The monomer–dimer gas on a two-dimensional net with coordination 2 and 4

The infinite net has sites A, B and C in each cell (r₁,r₂). The bonds are A–B, A–C, A–C(1,0), A–C(0,−1), B–C and their translates, where a bare letter means cell 0. Dimers cover bonds, no two sharing a site, with activity z = 2. Bound the pressure p = lim (ln Z)/N per site.

Bounds are rounded outwards (lower ones down, upper ones up). Gaps and percentages come from the printed numbers.

By Heilmann–Lieb the matching polynomial's roots are real, with squares x ≤ 4(4 − 1) = 12. So p is the mean of g(x) = ½ ln(1 + 2x), whose derivatives alternate in sign. By Godsil, ⟨xᵏ⟩ counts closed walks of length 2k on the tree of self-avoiding paths.

From A or C, the paths of 1, 2, … steps number 4, 10, 22, 50, 114, and the closed walks of 2, 4, … steps 4, 4² + 1 + 3×3 = 26, 4³ + 2×4×10 + 1² + 3×3² + 22 = 194, then 1552 and 12956.
From B, the paths of 1, 2, … steps number 2, 6, 16, 40, 88, and the closed walks of 2, 4, … steps 2, 2² + 2×3 = 10, 2³ + 2×2×6 + 2×3² + 16 = 66, then 494 and 3958.
With one ring of 3 bonds per cell, the mean first departs from that on the tree of all non-reversing paths at k = 3: 460/3 − 6×1/3 = 454/3.

For k = 0, 1, …, the moments mₖ = ⟨xᵏ⟩ begin 1, 10/3, 62/3, 454/3, 3598/3, 29870/3, 255710/3, 745830. The means of (12 − x)xᵏ begin 26/3, 58/3, 290/3, 1850/3, 13306/3, 102730/3.

A Gauss, Radau or Lobatto rule replaces the spectrum by a few weighted nodes with the same moments up to order K, fixing none, one or both ends of x's range as nodes. The others are the roots of a polynomial that is orthogonal under the weight which vanishes at those ends. The rule integrates a Hermite interpolant of g, whose remainder has one sign, so rules with a node at 0 give lower bounds and the others upper bounds.
K = 1: Lobatto gives (13/18) g(0) + (5/18) g(12), so p ≥ 0.447.
   Gauss gives g(10/3), so p ≤ 1.019.
K = 2: Radau gives (43/93) g(0) + (50/93) g(31/5), so p ≥ 0.697.
   Radau gives (338/381) g(29/13) + (43/381) g(12) ≈ 0.753 + 0.182, so p ≤ 0.935.
K = 3: Lobatto gives (2/5) g(0) + (58/105) g(5) + (1/21) g(12) ≈ 0 + 0.6623 + 0.0766, so p ≥ 0.738.
   Gauss, from the roots of 43x² − 371x + 348, gives 0.6512 g(1.071) + 0.3488 g(7.557) ≈ 0.373 + 0.485, so p ≤ 0.858.
K = 4: Radau, from the roots of 87x² − 979x + 2120, gives (491/1590) g(0) + 0.44850 g(2.9266) + 0.2426955 g(8.326247) ≈ 0 + 0.43162 + 0.34837, so p ≥ 0.779.
   Radau, from the roots of 261x² − 1955x + 1450, gives 0.5901 g(0.8347) + 0.3889 g(6.656) + 0.02102 g(12) ≈ 0.290 + 0.517 + 0.034, so p ≤ 0.841.
K = 5: Lobatto, from the roots of 1450x² − 14703x + 27265, gives 0.2818 g(0) + 0.42507 g(2.4429) + 0.2841 g(7.697) + 0.009021 g(12) ≈ 0 + 0.3767 + 0.3973 + 0.0145, so p ≥ 0.788.
   Gauss, from the roots of 982x³ − 13443x² + 44573x − 19364, gives 0.4783 g(0.5099) + 0.3408 g(4.409) + 0.18093 g(8.7704) ≈ 0.1681 + 0.3892 + 0.2642, so p ≤ 0.822.
K = 6: Radau, from the roots of 4841x³ − 78975x² + 362696x − 405042, gives 0.2360 g(0) + 0.3603 g(1.649) + 0.2653 g(5.593) + 0.13836 g(9.0715) ≈ 0 + 0.2627 + 0.3317 + 0.2042, so p ≥ 0.798.
   Radau, from the roots of 34577x³ − 435225x² + 1283963x − 470079, gives 0.4438 g(0.4254) + 0.3344 g(3.841) + 0.2178 g(8.321) + 0.003979 g(12) ≈ 0.137 + 0.361 + 0.313 + 0.006, so p ≤ 0.817.

Gaps are relative to the last row's midpoint, p ≈ 0.807, and some odd K are skipped.
K | p ≥ | p ≤ | gap/p
6 | 0.798 | 0.817 | 2.4%
7 | 0.800 | 0.812 | 1.5%
8 | 0.8038 | 0.8098 | 0.74%
10 | 0.8056 | 0.8077 | 0.26%
12 | 0.80626 | 0.80696 | 0.087%
14 | 0.80647 | 0.80672 | 0.031%
16 | 0.806538 | 0.806629 | 0.011%
These rules and 16 exact moments took 0.2 s. The Mayer series begins 10/3 − 62/3 + 1816/9 − 7196/3 ≈ −2214, with growing terms. Over a range of z, K = 8 gives:
z | p ≥ | p ≤
1/2 | 0.40399 | 0.40412
1 | 0.5870 | 0.5883
2 | 0.8038 | 0.8098
4 | 1.045 | 1.066
8 | 1.304 | 1.351
20 | 1.660 | 1.764

The covered share of the sites is ρ = ⟨zx/(1 + zx)⟩. Its derivatives in x alternate too, and the rules without the top node are Padé approximants. These are the first few.
ρ ≤ 10z/(3 + 10z) ≤ 0.8696
ρ ≥ 50z/(15 + 93z) ≥ 0.4975
ρ ≤ (430z + 1044z²)/(129 + 1113z + 1044z²) ≤ 0.7711
ρ ≥ (870z + 4396z²)/(261 + 2937z + 6360z²) ≥ 0.6120
ρ ≤ (9820z + 73546z² + 58092z³)/(2946 + 40329z + 133719z² + 58092z³) ≤ 0.7188
K = 16 gives 0.67730 ≤ ρ ≤ 0.67799. The Bethe approximation, which ignores rings, gives p ≈ 0.8167, and that lies 1.2% of p above the upper bound.